Stark shift of vinylsilane at 8 kV/cm

Treat vinylsilane (SMILES C=C[SiH3]) as a rigid rotor with principal axes a, b and c, ignoring nuclear spin. Its calculated dipole (B3LYP/def2-SVPD) is 0.68 D along the a axis and 0.14 D along the b axis. With no angular momentum about the field, a state is a function of the field's direction n = (x, y, z) in the frame (a, b, c). In GHz, with its rounded rotational constants, a coupling of 0.5034 per D·kV/cm and L = −i n×∇ on the unit sphere,

H = 34.3 L_x² + 5.15 L_y² + 4.73 L_z² − 2.74x − 0.56y.

Bound its lowest eigenvalue E, and how well 8 kV/cm orients the dipole. All claims are about this model, not about experiment.

Bounds, including derived ones and any figure marked "at least", are rounded outwards (lower ones down, upper ones up), and the field term's minimum is rounded down. Gaps and percentages come from the printed bounds.

The field term alone gives E ≥ −2.79665. To use the kinetic energy, take Barta's bound E ≥ min Hψ/ψ with ψ = exp(k·n). The linear part of this local energy is (9.88k_x − 2.74)x + (39.03k_y − 0.56)y, when k_z = 0, and the rest is −34.3(n×k)_x² − 5.15(n×k)_y² − 4.73(n×k)_z². Cancelling the linear part, with k ≈ (0.277, 0.0143, 0), proves E ≥ −0.404. The better choice k = (0.26, 0.014, 0) has

Hψ/ψ ≈ −0.1712x − 0.0136y − 0.0009x² + 0.0344xy − 0.3197y² − 0.3549z².

Add 0.355(x² + y² + z² − 1), which is zero, and complete the squares:

0.3541(x + 0.04863y − 0.2418)² + 0.03441(y − 0.07635)² + 0.0001372z² − 0.3759.

Done in exact fractions, this gives E ≥ −0.376.

From above, k = (0.272, 0.014, 0) has |⟨n⟩| = coth 2|k| − 1/(2|k|) = 0.1780802, with |k| = 0.2723601, and energy (0.1780802/0.2723601)(4.94·0.272² + 19.515·0.014² − 2.74·0.272 − 0.56·0.014). Hence E ≤ −0.25095.

For a convergent ladder, keep the spherical harmonics up to J, and within the rest replace the field term by its minimum, about −2.79665. That lowers H and leaves only shell J + 1 coupled; higher shells lie above 4.73(J + 2)(J + 3) − 2.79665. At J = 0 the coupled levels solve E = −2.74²/[3(7.083 − E)] − 0.56²/[3(36.233 − E)], the rest of shell 1 lies at 36.653, and the bound is the least of all these.

J | lower | Ritz (upper) | gap/|E| | time
0 | −0.34 | 0 | 135% | 6 ms
1 | −0.2516 | −0.2497 | 0.76% | 7 ms
2 | −0.2513402 | −0.2513382 | 0.00080% | 5 ms
3 | −0.25134003 | −0.25134001 | 8.0×10⁻⁶% | 6 ms

So the exponentials miss E by 50% from below and 0.16% from above, and the ladder passes them at J = 0 and J = 2. Second-order perturbation theory, −(2.74²/9.88 + 0.56²/39.03)/3 = −0.25597, is too low by at least 0.0046. Harmonic libration about the field, with quanta 5.144 and 5.945, gives half their sum less 2.79665, or 2.7479, too high by at least 2.9. Taken alone, the dipole along a gives [−0.24872, −0.24871] and the dipole along b gives [−0.0026782, −0.0026781]; their sum is too low by at least 4.8×10⁻⁵.

E is concave in the field, and its slope against the relative field is −√(2.74² + 0.56²)⟨cos⟩, for the angle between dipole and field. At 7.92 and 8.08 kV/cm it is at least −0.246426 and −0.256301, against at most −0.25134 midway. So (−0.246426 + 0.25134)/0.01 ≤ √(2.74² + 0.56²)⟨cos⟩ ≤ (−0.25134 + 0.256301)/0.01, and for vinylsilane ⟨cos⟩ lies in [0.1757, 0.1774]. The last Ritz state has ⟨n⟩ = (0.178, 0.009, 0), uncertified, for a dipole along (0.98, 0.2, 0). The next eigenvalue of this H, 9.88 above E without a field, lies in [10.02590, 10.02591] by the last row's matrices, which is 10.2772 to 10.2773 above it.

Gaps and ratios use the printed bounds unless stated. Intermediate decimals and uncertified values are each rounded from full precision, but the libration estimate uses the printed ones. The comparisons with E use the table's best bounds, which are tighter than the worked exponentials'.